A strict-correlation bound on the ground state of four electrons hopping on 10 sites of a triangular lattice

A finite lattice model has four spin-polarized electrons, at most one per site. Along two unit vectors at 60°, the sites are A (2,0), B (2,1), C (3,1), D (1,2), E (2,2), F (1,3), G (2,3), H (1,4), J (1,5), K (0,6):

  A
   B C
  D E
   F G
    H
     J
    K

The Coulomb pair energy 100/r is rounded to w = 100, 58, 50, 38, 33, 29, 28, 23, 22, 19 at squared distances r² = 1, 3, 4, 7, 9, 12, 13, 19, 21, 28. An attraction −w to A (−140 on the site itself) gives the rounded site energies v = A −140, B −100, C −58, D −58, E −50, F −38, G −33, H −28, J −22, K −19. With n_i counting the particles on site i, the Hamiltonian is Ĥ = T + Σ v_i n_i + W, where W is the total repulsion and T hops with amplitude −t = −10 along the bonds AB, BC, BD, BE, CE, DE, DF, EF, EG, FG, FH, GH, HJ, JK. E₀ is its lowest eigenvalue.

Bounds are rounded outwards (lower ones down, upper ones up). Gaps come from the printed numbers.

The pair energies are
    B   C   D   E   F   G   H   J   K
A 100  58  58  50  38  33  28  22  19
B     100 100 100  58  50  38  28  23
C          58 100  50  58  38  29  23
D             100 100  58  50  33  28
E                 100 100  58  38  29
F                     100 100  50  38
G                         100  58  38
H                             100  58
J                                 100

Upper bounds. Without hopping, the best configuration (list of occupied sites) is ACDK, with repulsion 58 + 58 + 19 + 58 + 23 + 28 = 244 and site energy −275, so E₀ ≤ −31. A trial vector from diagonalizing 210 states gives E₀ ≤ −68.34, with ⟨n⟩ = A 1.00, B 0.42, C 0.49, D 0.12, E 0.10, F 0.37, G 0.30, H 0.20, J 0.13, K 0.87. Gaps are relative to the 37.34 that hopping gains.

Lower bounds. For any potential u, Ĥ = (T + Σ (v_i + u_i) n_i) + (W − Σ u_i n_i). The first part describes free fermions, and is at least the sum of its lowest filled levels, which are rounded down here. The second is classical, and is at least its minimum over the 210 configurations.
1. Take u = 0. The filled levels sum to −142.61 − 105.86 − 69.97 − 58.76 = −377.20. The classical minimum is 224, at ACHK. So E₀ ≥ −153.20 (gap 227%).
2. Take u = −v, which leaves bare hopping. The filled levels sum to −34.50 − 19.21 − 10.81 − 2.68 = −67.20. The classical minimum is 244 − 275 = −31, at ACDK. So E₀ ≥ −98.20 (gap 80%).
3. Take the mean field of the trial occupations, Σ_{j≠i} w_ij ⟨n_j⟩, rounded and shifted: u = (35, 143, 88, 135, 166, 102, 101, 109, 103, 0). The filled levels sum to −105.69 − 20.01 + 21.64 + 42.84 = −61.22. The classical minimum is 362 − 521 = −159, at BEHJ. So E₀ ≥ −220.22 (gap 407%).
4. Maximize over u, which is Kohn–Sham theory with the strictly correlated functional, and round: u = (27, 89, 41, 50, 65, 39, 28, 31, 21, 0). The filled levels sum to −114.01 − 36.26 − 25.01 − 21.55 = −196.83. The classical minimum is 263 − 144 = 119, at ABGK (tied with ABHK, ACDJ, ACFJ, ACFK, AEHK and BCHK). So E₀ ≥ −77.83 (gap 25%).

Before u is rounded, mixtures of the free ground states and of the classical minima share one density, A 0.99, B 0.35, C 0.50, D 0.20, E 0.15, F 0.30, G 0.31, H 0.19, J 0.20, K 0.80 (uncertified; rounding makes them total 3.99). The determinant of the filled levels is itself a trial state, with energy at most −64.2. The gap of 9.49 has two sources: the trial vector lies 2.62 above step 4's sum of levels and 6.87 above its classical minimum. Eight of the vector's likeliest configurations are
configuration | repulsion W | Σu | W − Σu above its minimum | probability
ACFK | 58 + 38 + 19 + 50 + 23 + 38 = 226 | 107 | 0 | 0.172
ABGK | 100 + 33 + 19 + 50 + 23 + 38 = 263 | 144 | 0 | 0.136
ABFK | 100 + 38 + 19 + 58 + 23 + 38 = 276 | 155 | 2 | 0.118
ACGK | 58 + 33 + 19 + 58 + 23 + 38 = 229 | 96 | 14 | 0.095
ABHK | 100 + 28 + 19 + 38 + 23 + 58 = 266 | 147 | 0 | 0.082
ACHK | 58 + 28 + 19 + 38 + 23 + 58 = 224 | 99 | 6 | 0.074
ACDK | 58 + 58 + 19 + 58 + 23 + 28 = 244 | 118 | 7 | 0.051
ACFJ | 58 + 38 + 22 + 50 + 29 + 50 = 247 | 128 | 0 | 0.031

Changing the hopping, with u optimized anew and each gap relative to that hopping's gain:
t | E₀ ≥, with u = 0 | E₀ ≥, best u | E₀ ≤ | gap
2 | −133.3 | −36.24 | −33.54 | 106%
5 | −138.7 | −50.32 | −44.28 | 45%
10 | −153.2 | −77.83 | −68.34 | 25%
20 | −194.6 | −137.44 | −124.47 | 14%
50 | −373.0 | −328.16 | −311.11 | 6.1%
200 | −1368.6 | −1321.63 | −1300.53 | 1.7%